Squares of differential operators for a quartic dispersion

(a) On the line, with p = −i d/dx, let H = p⁴ + 4px²p − 4p² + (1/2)x⁴ + x². Enclose E₀, the infimum of ⟨H⟩.
(b) As in (a), with H = p⁴ + 4px²p − 4p² + (1/2)x⁴ + 3x².
(c) As in (a), with H = p⁴ + 4px²p − 4p² + (1/2)x⁴ + 4x².

Bounds are rounded outwards (lower ones down, upper ones up). Gaps and percentages come from the rounded numbers as printed.

(a) H is real, so take ψ real. Products are reduced by parts: ∫fψψ′ = −½∫f′ψ², ∫fψ′ψ″ = −½∫f′ψ′² and ∫fψψ″ = ∫(½f″ψ² − fψ′²).

The squares
  ‖ψ″ − (11/16)x²ψ + (17/8)ψ‖² = ⟨p⁴ + (11/8)px²p − (17/4)p² + (121/256)x⁴ − (187/64)x² + 201/64⟩
  (7/256)‖x²ψ − (10/7)ψ‖² = ⟨(7/256)x⁴ − (5/64)x² + 25/448⟩
  (21/8)‖xψ′‖² = ⟨(21/8)px²p⟩
  (1/4)‖ψ′ + 4xψ‖² = ⟨(1/4)p² + 4x² − 1⟩
add up to ⟨H + 123/56⟩, so E₀ ≥ −123/56 > −2.197.

Mixing xψ′ into the squares does better:
  ‖ψ″ + (7/10)x²ψ + (23/10)xψ′ + (17/10)ψ‖² = ⟨p⁴ + (389/100)px²p − (57/10)p² + (49/100)x⁴ − (49/20)x² + 19/50⟩
  (1/100)‖x²ψ − xψ′ + ψ‖² = ⟨(1/100)px²p + (1/100)x⁴ + (1/20)x² + 1/50⟩
  (1/10)‖xψ′‖² = ⟨(1/10)px²p⟩
  (17/10)‖ψ′ + (24/17)xψ‖² = ⟨(17/10)p² + (288/85)x² − 12/5⟩
  (1/85)‖xψ‖² = ⟨(1/85)x²⟩
These add up to ⟨H − 2⟩, so E₀ ≥ 2.

The state e^(−3x²/4) has ⟨p⁴⟩ = 27/16, ⟨px²p⟩ = 3/4, ⟨p²⟩ = 3/4, ⟨x⁴⟩ = 1/3 and ⟨x²⟩ = 1/3, so E₀ ≤ 27/16 + 3 − 3 + 1/6 + 1/3 = 35/16 < 2.188.

So 2.000 ≤ E₀ ≤ 2.188, a gap of 4.5% of the height above the least value of H's Weyl symbol (4.14). Numerically (uncertified) E₀ ≈ 2.1430. On the same scale the lower bounds −2.197 and 2.000 miss it by 105% and 3.5%, and the upper by 1.1%.

(b) The squares
  ‖ψ″ − (11/16)x²ψ + (35/16)ψ‖² = ⟨p⁴ + (11/8)px²p − (35/8)p² + (121/256)x⁴ − (385/128)x² + 873/256⟩
  (7/256)‖x²ψ + (1/7)ψ‖² = ⟨(7/256)x⁴ + (1/128)x² + 1/1792⟩
  (21/8)‖xψ′‖² = ⟨(21/8)px²p⟩
  (3/8)‖ψ′ + 4xψ‖² = ⟨(3/8)p² + 6x² − 3/2⟩
add up to ⟨H + 107/56⟩, so E₀ ≥ −107/56 > −1.911.

Mixing xψ′ into the squares does better:
  ‖ψ″ + (2/3)x²ψ + (9/4)xψ′ + (11/6)ψ‖² = ⟨p⁴ + (179/48)px²p − (71/12)p² + (4/9)x⁴ − (37/18)x² + 41/72⟩
  (1/18)‖x²ψ + (3/2)xψ′ + (1/2)ψ‖² = ⟨(1/8)px²p + (1/18)x⁴ − (7/36)x² − 1/36⟩
  (7/48)‖xψ′ + (4/7)ψ‖² = ⟨(7/48)px²p − 1/28⟩
  (23/12)‖ψ′ + (38/23)xψ‖² = ⟨(23/12)p² + (361/69)x² − 19/6⟩
  (5/276)‖xψ‖² = ⟨(5/276)x²⟩
These add up to ⟨H − 149/56⟩, so E₀ ≥ 149/56 > 2.660.

The state e^(−5x²/6) has ⟨p⁴⟩ = 25/12, ⟨px²p⟩ = 3/4, ⟨p²⟩ = 5/6, ⟨x⁴⟩ = 27/100 and ⟨x²⟩ = 3/10, so E₀ ≤ 25/12 + 3 − 10/3 + 27/200 + 9/10 = 557/200 = 2.785.

So 2.660 ≤ E₀ ≤ 2.785, a gap of 2.6% of the height above the least value of H's Weyl symbol (4.77). Numerically (uncertified) E₀ ≈ 2.7652. On the same scale the lower bounds −1.911 and 2.660 miss it by 98% and 2.2%, and the upper by 0.42%.

(c) The squares
  ‖ψ″ − (7/10)x²ψ + (11/5)ψ‖² = ⟨p⁴ + (7/5)px²p − (22/5)p² + (49/100)x⁴ − (77/25)x² + 86/25⟩
  (1/100)‖x²ψ − ψ‖² = ⟨(1/100)x⁴ − (1/50)x² + 1/100⟩
  (13/5)‖xψ′‖² = ⟨(13/5)px²p⟩
  (2/5)‖ψ′ + (33/8)xψ‖² = ⟨(2/5)p² + (1089/160)x² − 33/20⟩
  (47/160)‖xψ‖² = ⟨(47/160)x²⟩
add up to ⟨H + 9/5⟩, so E₀ ≥ −9/5 = −1.8.

Mixing xψ′ into the squares does better:
  ‖ψ″ + (7/10)x²ψ + (23/10)xψ′ + (28/15)ψ‖² = ⟨p⁴ + (389/100)px²p − (181/30)p² + (49/100)x⁴ − (133/60)x² + 133/225⟩
  (1/100)‖x²ψ + (7/3)xψ′ − (2/3)ψ‖² = ⟨(49/900)px²p + (1/100)x⁴ − (1/12)x² + 1/50⟩
  (1/18)‖xψ′ + (2/5)ψ‖² = ⟨(1/18)px²p − 1/75⟩
  (61/30)‖ψ′ + (107/61)xψ‖² = ⟨(61/30)p² + (11449/1830)x² − 107/30⟩
  (8/183)‖xψ‖² = ⟨(8/183)x²⟩
These add up to ⟨H − 668/225⟩, so E₀ ≥ 668/225 > 2.968.

The state e^(−x²) has ⟨p⁴⟩ = 3, ⟨px²p⟩ = 3/4, ⟨p²⟩ = 1, ⟨x⁴⟩ = 3/16 and ⟨x²⟩ = 1/4, so E₀ ≤ 3 + 3 − 4 + 3/32 + 1 = 99/32 < 3.094.

So 2.968 ≤ E₀ ≤ 3.094, a gap of 2.5% of the height above the least value of H's Weyl symbol (5.05). Numerically (uncertified) E₀ ≈ 3.0512. On the same scale the lower bounds −1.800 and 2.968 miss it by 96% and 1.6%, and the upper by 0.85%.